The anatomy of a DQG certificate for KO, (5e, 7o)

The bond length is set to 2.30 Å. H is the Coulomb Hamiltonian of 5 electrons in the 7 natural orbitals of a ²B₂ CASSCF/def2-SVP solution, with 11 inner orbitals (7 a₁, 2 b₁, 2 b₂) kept full. This finite model is defined by its integrals in double precision, and its lower bounds say nothing about the continuum.

Orbitals (C2v labels; main atomic weights; outer means beyond the valence shells):
1 (a₁): σ on O; O 2p 73%, O 2s 23%
2 (b₁), 3 (b₂): O 2pπ
4 (b₁): outer O pπ
5 (a₁): outer O pσ
6 (b₂): outer O pπ
7 (a₁): outer O d

The determinant Φ with occupations |2210000⟩ and unpaired spins up lies at −673.8180 hartree. E is H's lowest doublet eigenvalue, in millihartree (mEh) from there, and −E will be called the correlation energy. Which spin and symmetry blocks of the D, Q and G conditions carry the lower bound, and which squares hold its slack?

Energy bounds are rounded outwards (lower ones down, upper ones up). The gaps and percentages that follow come from the printed numbers, except the channels' shares in Φ and Ψ, which are rounded to add up to 100%.

⟨H⟩ is linear in the one- and two-electron density matrices (the moments), so its minimum under conditions that every state obeys is a lower bound, here certified in interval arithmetic. The minimizing moments are called the optimum. With annihilators a, occupations n = a†a and their total N, ⟨B†B⟩ ≥ 0 for any linear combination B of monomials aa (D), a†a† (Q) or a†a (G). For aaa (T1) or a†aa (T2), the three-electron terms cancel in ⟨B†B + BB†⟩ ≥ 0. T2′ is ⟨B†B + CC†⟩ ≥ 0, where C is of type a†aa and B adds single annihilators to it. The moments are averaged over the doublet (Φ's and Ψ's below, too), and obey the sum rules ⟨S²⟩ = 3/4 and ⟨X(N − 5)⟩ = 0 for X = 1 or a†a. So the 5 electrons form 4 singlet and 6 triplet pairs, and the 9 holes 12 and 24. The singlet operators are P(p,q) = (a_p↑a_q↓ + a_q↑a_p↓)/√2, P(p,p) = a_p↑a_p↓ and C(p,q) = (a†_p↑a_q↑ + a†_p↓a_q↓)/√2, and the triplets are represented by R(p,q) = a_p↑a_q↑ and M(p,q) = a†_p↑a_q↓. Each condition thus splits into a singlet and a triplet channel, which are matrices with a row for each operator.

Full CI (124 ²B₂ functions) gives a state Ψ with the leading weights |2210000⟩ 0.974, |1111100⟩ 0.0069, |2012000⟩ 0.0051, |0210200⟩ 0.0042, |2101010⟩ 0.0040, |1200110⟩ 0.0032 and occupations 1.979, 1.976, 0.993, 0.023, 0.020, 0.008, 0.002. Another doublet lies only about 5.2 mEh higher, so an optimum may resemble a mixture of states more than Ψ. Ψ proves E ≤ −70.141 and is numerically exact, so a lower bound's gap to that is its own slack. DQG gives E ≥ −81.92 in 0.09 s, a gap of 11.779 mEh, or 17% of the correlation energy.

The multipliers found write H − L = Σ w B†B, with L the bound and w ≥ 0 in mEh, up to the sum rules and the spin average. So in Φ the squares add up to −L = 81.92 mEh. These are the largest, with the leading terms of each normalized B (all such details are uncertified).
block | terms of B that annihilate Φ | its other terms | w | ⟨B†B⟩ in Φ | product
G singlet A₁ | 0.64 C(1,5) + 0.52 C(2,4) + 0.51 C(3,6) + … | 0.12 C(4,2) + 0.12 C(6,3) + 0.11 C(5,1) + … | 1684 | 0.032 | 53.9
D singlet A₁ | 0.57 P(5,5) + 0.52 P(4,4) + 0.43 P(6,6) + … | 0.07 P(2,2) + 0.07 P(1,1) | 387 | 0.0099 | 3.83
D singlet A₁ | 0.99 P(7,7) + … | 0.04 P(2,2) + 0.02 P(1,1) | 1742 | 0.0019 | 3.31
G triplet A₁ | 0.46 M(5,5) + 0.43 M(6,6) − 0.43 M(3,6) + … | 0.04 M(4,2) + 0.04 M(5,1) − 0.03 M(3,3) + 0.02 M(6,3) | 555 | 0.0039 | 2.16
That is 77% of the sum.

In Ψ they add up to the gap, and the bound would be exact if every B annihilated Ψ. These are the largest there.
block | terms of B that annihilate Φ | its other terms | w | ⟨B†B⟩ in Ψ | product
G triplet A₁ | 0.46 M(5,5) + 0.43 M(6,6) − 0.43 M(3,6) + … | 0.04 M(4,2) + 0.04 M(5,1) − 0.03 M(3,3) + 0.02 M(6,3) | 555 | 0.0019 | 1.05
G singlet A₁ | 0.64 C(1,5) + 0.52 C(2,4) + 0.51 C(3,6) + … | 0.12 C(4,2) + 0.12 C(6,3) + 0.11 C(5,1) + … | 1684 | 0.00057 | 0.960
G singlet B₂ | 0.74 C(1,6) + 0.44 C(3,7) + 0.39 C(3,5) + … | −0.06 C(3,1) + 0.02 C(6,1) + … | 545 | 0.0017 | 0.927
G triplet A₁ | 0.93 M(1,7) + 0.22 M(7,7) + 0.20 M(1,5) + … | 0.04 M(3,3) − 0.02 M(5,1) − 0.02 M(6,3) − 0.01 M(7,1) | 1217 | 0.00053 | 0.645
That is 30% of the sum.

Each channel's share of those two sums, over all its squares before rounding, and the bound without it:
channel | rows | in Φ | in Ψ | E ≥ without it | factor on the gap
D singlet | 28 | 15% | 13% | −92.5 | ×1.90
D triplet | 21 | 2% | 23% | −108.2 | ×3.23
Q singlet | 28 | 2% | 5% | −102.3 | ×2.73
Q triplet | 21 | < 1% | < 1% | −81.92 | ×1.00
G singlet | 49 | 71% | 35% | −311 | ×20.4
G triplet | 49 | 10% | 24% | −91.0 | ×1.77

Without the G singlet, the optimum violates G, for example on orbitals 1 [σ on O] and 3 [O 2pπ]. For B = a†₁↑a₃↑, B†B = (1−n₁↑)n₃↑ = n₃↑ − n₁↑n₃↑ has the mean 0.005 in Ψ, but −0.021 in that optimum.

Without the D triplet, the optimum violates D, for example on orbitals 3 [O 2pπ] and 6 [outer O pπ]. For B = a₆↑a₃↑, B†B = n₃↑n₆↑ has the rounded mean 0.000 in Ψ, but −0.012 in that optimum.

Without the Q singlet, the optimum violates Q, for example on orbitals 2, 3 [O 2pπ]. Take B₁ = a†₂↑a†₂↓ and B₂ = a†₃↑a†₃↓.
rounded mean of | Ψ | optimum
B₁†B₁ = (1−n₂↑)(1−n₂↓) = 1 − n₂↑ − n₂↓ + n₂↑n₂↓ | 0.006 | −0.059
B₂†B₂ = (1−n₃↑)(1−n₃↓) = 1 − n₃↑ − n₃↓ + n₃↑n₃↓ | 0.007 | −0.068
B₁†B₂ = a₂↓a₂↑a†₃↑a†₃↓ = a†₃↑a†₃↓a₂↓a₂↑ | 0.000 | −0.170
The last column's −0.068 for B₂ is already impossible, and the cross term makes it worse. For B = B₁ + B₂, ⟨B†B⟩ = −0.059 − 0.068 − 2×0.170 = −0.467, against 0.013 in Ψ.

Without the D singlet, the optimum violates D, for example on orbitals 3 [O 2pπ] and 6 [outer O pπ]. Take B₁ = a₃↓a₃↑ and B₂ = a₆↓a₆↑.
rounded mean of | Ψ | optimum
B₁†B₁ = n₃↑n₃↓ | 0.000 | 0.273
B₂†B₂ = n₆↑n₆↓ | 0.000 | −0.003
B₁†B₂ = a†₃↑a†₃↓a₆↓a₆↑ | 0.000 | −0.056
The last column's −0.003 for B₂ is already impossible, and the cross term makes it worse. For B = B₁ + 3B₂, ⟨B†B⟩ = 0.273 − 9×0.003 − 6×0.056 = −0.090, against 0.000 in Ψ.

Without the G triplet, the optimum violates G, for example on orbitals 1 [σ on O] and 5 [outer O pσ]. Take B₁ = a†₅↑a₅↓ and B₂ = a†₁↑a₁↓.
rounded mean of | Ψ | optimum
B₁†B₁ = (1−n₅↑)n₅↓ = n₅↓ − n₅↑n₅↓ | 0.0053 | 0.0022
B₂†B₂ = (1−n₁↑)n₁↓ = n₁↓ − n₁↑n₁↓ | 0.0055 | −0.0009
B₁†B₂ = a†₅↓a₅↑a†₁↑a₁↓ = a†₁↑a†₅↓a₅↑a₁↓ | −0.0044 | −0.0046
The last column's −0.0009 for B₂ is already impossible, and the cross term makes it worse. For B = B₁ + B₂, ⟨B†B⟩ = 0.0022 − 0.0009 − 2×0.0046 = −0.0079, against 0.0020 in Ψ.

Dropping a single symmetry block of G gives these lower bounds, and factors on the gap.
symmetry | rows | singlet | triplet
A₁ | 17 | −304 (×19.9) | −89.55 (×1.65)
A₂ | 8 | −83.00 (×1.09) | −81.92 (×1.00)
B₁ | 12 | −86.78 (×1.41) | −82.94 (×1.09)
B₂ | 12 | −84.34 (×1.21) | −82.19 (×1.02)

Adding three-index channels to DQG, one at a time:
added | rows | E ≥ | gap closed | seconds
T1 doublet | 112 | −79.89 | 17% | 0.3
T1 quartet | 35 | −81.75 | 1.4% | 0.2
T2′ doublet | 350 | −70.504 | 97% | 0.8
T2′ quartet | 147 | −77.89 | 34% | 0.2
all four | 644 | −70.468 | 97% | 0.9